The Hartree–Fock weight in H₂CMg, from energy moments

H₂CMg is planar (yz), with C–Mg in that order along the twofold axis z. It has C–H = 1.09 Å, C–Mg = 1.95 Å and ∠HCMg = 117°. Ĥ is the Coulomb Hamiltonian of 8 electrons (12 more are frozen) in 9 orbitals: 5a₁² 2b₂² 6a₁² 2b₁² of Hartree–Fock (RHF) in cc-pVDZ, and the lowest 5 of the 6 virtual combinations closest to the ANO-RCC-MB space. Its rounded integrals define a finite-basis problem, not the continuum one. Energies are in mEh, with totals counted from E(RHF) = −238.464 Eh. The Fock levels are 5a₁ −795 (56% on C), 2b₂ −512 (55% on C), 6a₁ −331 (52% on C), 2b₁ −214 (71% on C), 7a₁ −17 (83% on Mg), 3b₂ 80 (98% on Mg), 3b₁ 148 (71% on Mg), 8a₁ 310 (63% on Mg) and 9a₁ 661 (51% on H). Percentages are uncertified weights of orbitals on sets of like atoms and, below, of vectors in excitations i → a of the RHF determinant (only the largest are listed).

ψ is the lowest of 1436 ¹A₁ states (in C₂v), with energy E₀. Bound w = |⟨Φ|ψ⟩|², for the RHF determinant Φ, from its Lanczos coefficients a_k (diagonal) and b_k, which encode its energy moments, and a sharp floor under the second level. Bounds are rounded outwards. Widths are taken from the printed bounds; other table entries, intermediate steps and diagnostics use unrounded values.

As exceptions, (V/D)², the share of the variance and the share of the slack come from the printed numbers.

The second ¹A₁ level (64% 2b₁² → 7a₁²), rounded down, is β = 18. A verified Cholesky factorization of Ĥ − β plus a rank-one term proves that only ψ lies below it (this step needs the whole matrix, and is not timed below). So w is Φ's whole weight below 18. These are the heaviest excitations in ψ, each with the norm V and mean energy D of its part of ĤΦ, and the first-order weight (V/D)² (all uncertified):
excitation | coupling V | energy D | (V/D)² | weight in ψ
6a₁ 2b₁ → 7a₁ 3b₁ | 103 | 492 | 0.044 | 0.032
6a₁² → 7a₁² | 66 | 392 | 0.028 | 0.026
2b₁² → 3b₁² | 81 | 387 | 0.044 | 0.025
6a₁ 2b₁ → 3b₁ 8a₁ | 70 | 635 | 0.012 | 0.0080
2b₁ → 3b₁ | 0 | – | 0 | 0.0065

Their V² make up 34% of the variance, b₁² = 278.36². With a₁ = 0, Cantelli's inequality gives w ≥ 18²/(18² + 278.36²) ≈ 0.0041. Next, a₂ = 1254.19, so the Ritz values are 627.095 ∓ √(627.095² + 278.36²) = −59.00 and 1313.19. As E₀ is below the first, averaging (Ĥ − 1313.19)² in Φ gives w ≤ (278.36² + 1313.19²)/1372.19² ≈ 0.958 (Gauss). For the other side, the pivots of the Lanczos matrix minus β start from d₁ = −18, with d₂ = 1254.19 − 18 + 278.36²/18 = 5540.9. Closing the chain with a* = β + b₂²/d₂ = 18 + 712.35²/5540.9 = 109.6 makes β an eigenvalue, with the levels −288.6, 18 and 1634.4 (Gauss–Radau) and the lowest eigenvector (1, −1.0369, 1.8549). No spectrum with these moments has less weight below β (Chebyshev–Markov–Stieltjes), so w ≥ 1/(1 + 1.0369² + 1.8549²) ≈ 0.181.

Repeating this for 10 steps (16 ms to find a_k and b_k), the lowest levels also enclose E₀ (Lehmann, Ritz). The last column uses the uncertified w = 0.8544:
k | a_k | b_k | d_k | a* | E₀ ≥ | E₀ ≤ | w ≥ | w ≤ | width/(1 − w)
1 | 0 | 278 | −18 | −4287 | −4304.6 | 0 | 0.004 | 1 | 6.8
2 | 1254 | 712 | 5541 | 110 | −288.7 | −59.0 | 0.181 | 0.958 | 5.3
3 | 1589 | 925 | 1479 | 596 | −146.2 | −75.6 | 0.429 | 0.920 | 3.4
4 | 2252 | 1226 | 1656 | 926 | −110.8 | −81.8 | 0.610 | 0.896 | 2.0
5 | 2977 | 1694 | 2051 | 1417 | −98.7 | −84.3 | 0.711 | 0.883 | 1.2
6 | 3695 | 1880 | 2278 | 1570 | −93.2 | −85.6 | 0.770 | 0.875 | 0.72
7 | 4147 | 2313 | 2577 | 2094 | −90.7 | −86.2 | 0.802 | 0.869 | 0.46
8 | 4578 | 2215 | 2485 | 1993 | −89.4 | −86.7 | 0.821 | 0.865 | 0.30
9 | 4206 | 1890 | 2213 | 1631 | −88.6 | −87.0 | 0.833 | 0.861 | 0.19
10 | 3649 | 1754 | 2017 | 1544 | −88.12 | −87.26 | 0.841 | 0.859 | 0.12

At k = 3, 87% of the slack is in the lower bound, whose spectrum puts 0.53 at 18. The true second level has 0.0017, and the heaviest excited levels have 0.038 at 124 (30% 2b₁ → 3b₁), 0.028 at 303 (21% 6a₁ 2b₁² → 7a₁ 3b₁²) and 0.0077 at 547 (18% 6a₁ 2b₁ → 3b₁ 8a₁), uncertified. Lowering β to −35 or −66 would leave w ≥ 0.109 or 0.001. Knowing E₀ = −87.50 would give Eckart's w ≥ 18/105.50 ≈ 0.170, and Gordon's w ≤ 1/(1 + (87.50/278.36)²) ≈ 0.911, and then [0.670, 0.878] at k = 2, [0.785, 0.867] at k = 3 and [0.824, 0.862] at k = 4.

Varying C–H, with new orbitals each time:
C–H | b₁ | a₂ | b₂ | β | w ≥ (Cantelli) | w at k = 2 | w later | heaviest excitation
0.90 Å | 275 | 1409 | 888 | 27 | 0.009 | [0.166, 0.966] | [0.8526, 0.8571] at k = 13 | 3.2% 6a₁ 2b₁ → 7a₁ 3b₁
1.09 Å | 278 | 1254 | 712 | 18 | 0.004 | [0.181, 0.958] | [0.8517, 0.8556] at k = 13 | 3.2% 6a₁ 2b₁ → 7a₁ 3b₁
1.30 Å | 280 | 1125 | 612 | 6 | 0.0004 | [0.167, 0.948] | [0.8466, 0.8502] at k = 13 | 3.1% 6a₁ 2b₁ → 7a₁ 3b₁
1.50 Å | 279 | 1030 | 574 | −8 | none | [0.122, 0.940] | [0.8352, 0.8391] at k = 13 | 2.9% 6a₁ 2b₁ → 7a₁ 3b₁